37 particles with the Coulomb repulsion 1/r in a periodic 2D cell

37 identical classical particles lie in a periodic cell of area 37, which is a 1 : √2 rectangle. They and their images interact by v(r) = 1/r, in a uniform neutralizing background. Enclose e₀, the least value of the energy per particle e.

Bounds, including those on the frustration, are rounded outwards (lower ones down, upper ones up) after allowing for numerical error, which can move even a round value. Gaps come from the printed bounds.

The edges are 5.115, 7.234, and the wave exp(2πik·x) with indices (n₁ n₂) has k² = q/52.326, where q = 2n₁² + n₂². Take Ewald's split v = s + w with s = erfc(√π r)/r, and let a hat denote the Fourier transform. Then e = b + ½ Σ s(r) + ½ Σ m ŵ(k). The first sum is over a particle's partners and images, averaged over particles, and the second over k ≠ 0, with m = |Σ exp(2πik·x)|²/1369. The constant is b = [−ŝ(0) − w(0)]/2 = −2. Both sums are nonnegative, so e₀ ≥ −2.0001.

A Bravais lattice fits if its reciprocal basis has integer indices with determinant ±37. The best found are:
basis | q | first three r (partners) | ½ Σ s | ½ Σ m ŵ | e, at most
(4 −5) (5 3) | 57, 59 | 1.044 (2), 1.062 (2), 1.123 (2) | 0.020189 | 0.020189 | −1.959622
(5 1) (2 −7) | 51, 57 | 0.987 (2), 1.044 (2), 1.252 (2) | 0.02343 | 0.02343 | −1.95314
(1 7) (5 −2) | 51, 54 | 0.987 (2), 1.016 (2), 1.362 (2) | 0.024851 | 0.024851 | −1.95029
(3 5) (5 −4) | 43, 66 | 0.907 (2), 1.123 (2), 1.304 (2) | 0.0307 | 0.0307 | −1.9386
None of 304 numerical descents beats the first.

Following Delsarte and Yudin, move a function g(x) = Σ g_k cos(2πk·x)/37 from the first sum to the second. Both stay nonnegative if g lies below s summed over images and g_k ≥ −ŵ(k), and the bound rises by [g₀ − g(0)]/2. Linear programs find g, and Taylor bounds on boxes prove the inequality. Gaps are relative to the 0.0404 between b and the upper bound. Unused waves have g_k = 0, so their ½ Σ m ŵ is dropped, which is listed for the best trial on the same scale. The relaxed (dual) optimum can give an unused wave an impossible m ≤ −0.002, and the first with k² < 5.5 is named.
q up to | waves | lower bound | gap | dropped | violated | seconds
17 | 36 | −1.9972 | 93% | 50% | m(1 4) = −0.55 | 0.2
34 | 78 | −1.9846 | 62% | 50% | m(0 6) = −0.55 | 0.3
57 | 132 | −1.9780 | 45% | 29% | m(6 1) = −0.018 | 0.7
114 | 258 | −1.960165 | 1.3% | under 0.1% | m(3 10) = −0.11 | 1.2 (second of two passes)
172 | 388 | −1.959735 | 0.28% | under 0.1% | m(2 13) = −0.0089 | 1.6
262 | 582 | −1.959703 | 0.20% | under 0.1% | m(7 13) = −0.027 | 4.6
So −1.959703 ≤ e₀ ≤ −1.959622.

Some waves of the best certificate, with m averaged over those related by symmetry (uncertified; 0 means zero within the solvers' tolerance):
indices | number | q | k | ŵ | ŵ + g_k | m, relaxed | m, trial
(0 1) | 2 | 1 | 0.138 | 5.27 | 5.30 | 0 | 0
(1 0) | 2 | 2 | 0.196 | 3.19 | 3.22 | 0 | 0
(1 1) | 4 | 3 | 0.239 | 2.29 | 2.31 | 0 | 0
(2 6) | 4 | 44 | 0.917 | 0.0235 | 0.00572 | 0 | 0
(4 4) | 4 | 48 | 0.958 | 0.0171 | 0.0020 | 0 | 0
(0 7) | 2 | 49 | 0.968 | 0.0158 | 4.3×10⁻⁵ | 0 | 0
(5 0) | 2 | 50 | 0.978 | 0.0146 | 0.00054 | 0 | 0
(1 7) | 4 | 51 | 0.987 | 0.0135 | 0 | 0.0037 | 0
(5 1) | 4 | 51 | 0.987 | 0.0135 | 0.00030 | 0 | 0
(3 6) | 4 | 54 | 1.016 | 0.0107 | 0 | 0.018 | 0
(5 2) | 4 | 54 | 1.016 | 0.0107 | 0 | 0.052 | 0
(2 7) | 4 | 57 | 1.044 | 0.00852 | 0 | 0.068 | 0
(4 5) | 4 | 57 | 1.044 | 0.00852 | 0 | 0.39 | 0.50
(5 3) | 4 | 59 | 1.062 | 0.00732 | 0 | 0.38 | 0.50
(0 8) | 2 | 64 | 1.106 | 0.00503 | 0 | 0.18 | 0
(1 8) | 4 | 66 | 1.123 | 0.00434 | 0 | 0.35 | 0.50
(5 4) | 4 | 66 | 1.123 | 0.00434 | 0 | 0.10 | 0
(3 7) | 4 | 67 | 1.132 | 0.00403 | 4.3×10⁻⁵ | 0 | 0
(4 6) | 4 | 68 | 1.140 | 0.00375 | 0 | 0.027 | 0
(2 8) | 4 | 72 | 1.173 | 0.00279 | 0.00078 | 0 | 0

The infinite triangular crystal has e = −1.9605158. This cell provably frustrates it, by between 0.000812 and 0.000894 per particle.